Ternary alloy on the kagome lattice: how to share the energy among clusters

The infinite kagome lattice consists of the integer points (x, y) with x and y not both even, with metric R² = x² + xy + y². Each site holds an atom X, Y or Z. An X or Y has the energy −μ, and a pair of them has V, labelled by its symmetry class and species. Z has no energy.

class | R² | example | pairs per site
1 | 1 | (1,0) to (0,1) | 2

Bound the ground-state energy per site, E₀, for (V₁_XX, V₁_YY, V₁_XY, μ_X, μ_Y) = (4, 3, 2, 6, 5), (8, 5, 2, 8, 2) and (6, 1, −5, 2, 5).

With θ and P the fractions of sites and of ordered pairs that hold those species, the energy per site is E = 2V₁_XX P₁_XX + 2V₁_YY P₁_YY + 4V₁_XY P₁_XY − μ_X θ_X − μ_Y θ_Y. If a cluster's energy ε averages to E over its symmetry images, then E₀ ≥ min ε. Equal shares divide each coefficient by the number of such terms in the cluster. Optimized shares, from a linear program, move weight between terms that are congruent under the lattice's symmetries. Consistent marginals also allow differences of congruent products that are not in H, which average to zero too. Every bound is checked exactly on all states. The clusters need not be nested, and a site's letter also stands for its value.

sites | cluster | terms in θ_X, θ_Y, P₁_XX, P₁_YY, P₁_XY | states up to symmetry
3 | a (1,0), b (0,1), c (1,1) | 3, 3, 3, 3, 6 | 10
4 | a (1,0), b (0,1), c (2,1), d (1,2) | 4, 4, 2, 2, 4 | 27
6 | a (0,−1), b (1,−1), c (−1,0), d (1,0), e (−1,1), f (0,1) | 6, 6, 6, 6, 12 | 92
7 | a (1,0), b (3,0), c (0,1), d (1,1), e (2,1), f (3,1), g (1,2) | 7, 7, 9, 9, 18 | 1134

The 3-site cluster can be checked by hand. The table below lists its states up to symmetry, with their sums of the terms in θ_X, θ_Y, P₁_XX, P₁_YY, P₁_XY, and their energies.
For (4, 3, 2, 6, 5), equal shares for (θ_X, θ_Y, P₁_XX, P₁_YY, P₁_XY) are (−2, −5/3, 8/3, 2, 4/3), which gives ε₁ ≥ −7/3.
For (8, 5, 2, 8, 2), equal shares are (−8/3, −2/3, 16/3, 10/3, 4/3), which gives ε₂ ≥ −8/3.
For (6, 1, −5, 2, 5), equal shares are (−2/3, −5/3, 4, 2/3, −10/3), which gives ε₃ ≥ −10.

abc | sums of its terms | 3ε₁ | 3ε₂ | 3ε₃
ZZZ | 0, 0, 0, 0, 0 | 0 | 0 | 0
ZZX | 1, 0, 0, 0, 0 | −6 | −8 | −2
ZZY | 0, 1, 0, 0, 0 | −5 | −2 | −5
ZXX | 2, 0, 1, 0, 0 | −4 | 0 | 8
ZXY | 1, 1, 0, 0, 1 | −7 | −6 | −17
ZYY | 0, 2, 0, 1, 0 | −4 | 6 | −8
XXX | 3, 0, 3, 0, 0 | 6 | 24 | 30
XXY | 2, 1, 1, 0, 2 | −1 | 6 | −17
XYY | 1, 2, 0, 1, 2 | −2 | 6 | −30
YYY | 0, 3, 0, 3, 0 | 3 | 24 | −9

For (4, 3, 2, 6, 5), take species Y at (0,1); species X at (1,1); otherwise species Z, with periods (2,0), (0,2) (3-site cell). Its moments (θ_X, θ_Y, P₁_XX, P₁_YY, P₁_XY) are (1/3, 1/3, 0, 0, 1/6), so E₀ ≤ −7/3. The table gives a lowest state of each cluster under equal shares, and its lower bounds. Gaps, in brackets, are relative to the ordering energy (a uniformly random configuration’s energy minus this one’s), −11/9 + 7/3 = 10/9. Consistent marginals gain nothing over optimized shares on these clusters. An entry “same” repeats the bound to its left.

sites | lowest state | equal | optimized
3 | ZXY | −7/3 | same
4 | ZXZX | −3 (60%) | same
6 | ZXXZZX | −3 (60%) | same
7 | XXYZZYX | −28/9 (70%) | −7/3

So E₀ = −7/3. On 7 sites equal shares pick XXYZZYX, which, averaged over the cluster's symmetries, gives ⟨dˣ⟩ = 0 but ⟨gˣ⟩ = 1 (aˣ is 1 if a holds X, and otherwise 0), although these are congruent.

For (8, 5, 2, 8, 2), take species X where y ≡ 0 mod 2; otherwise species Z (3-site cell). Its moments are (1/3, 0, 0, 0, 0), so E₀ ≤ −8/3. Gaps, in brackets, are relative to the ordering energy, 4/9 + 8/3 = 28/9. Consistent marginals gain nothing over optimized shares on these clusters.

sites | lowest state | equal | optimized
3 | ZZX | −8/3 | same
4 | ZXZX | −4 (43%) | same
6 | ZXXZZX | −4 (43%) | same
7 | ZZXZZXX | −24/7 (24%) | −8/3

So E₀ = −8/3.

For (6, 1, −5, 2, 5), take species X where y ≡ 0 mod 2; otherwise species Y (3-site cell). Its moments are (1/3, 2/3, 0, 1/3, 1/3), so E₀ ≤ −10. Gaps, in brackets, are relative to the ordering energy, −3 + 10 = 7. Consistent marginals gain nothing over optimized shares on these clusters.

sites | lowest state | equal | optimized
3 | XYY | −10 | same
4 | XYXY | −27/2 (50%) | same
6 | XYYXXY | −27/2 (50%) | same
7 | XYYYXYY | −71/7 (2.0%) | −10

So E₀ = −10. On 7 sites equal shares pick XYYYXYY, which gives ⟨dʸgˣ⟩ = 0 but ⟨dˣgʸ⟩ = 1/2.

The linear programs for the two largest clusters took 0.04 s on 6 sites and 0.4 s on 7 sites.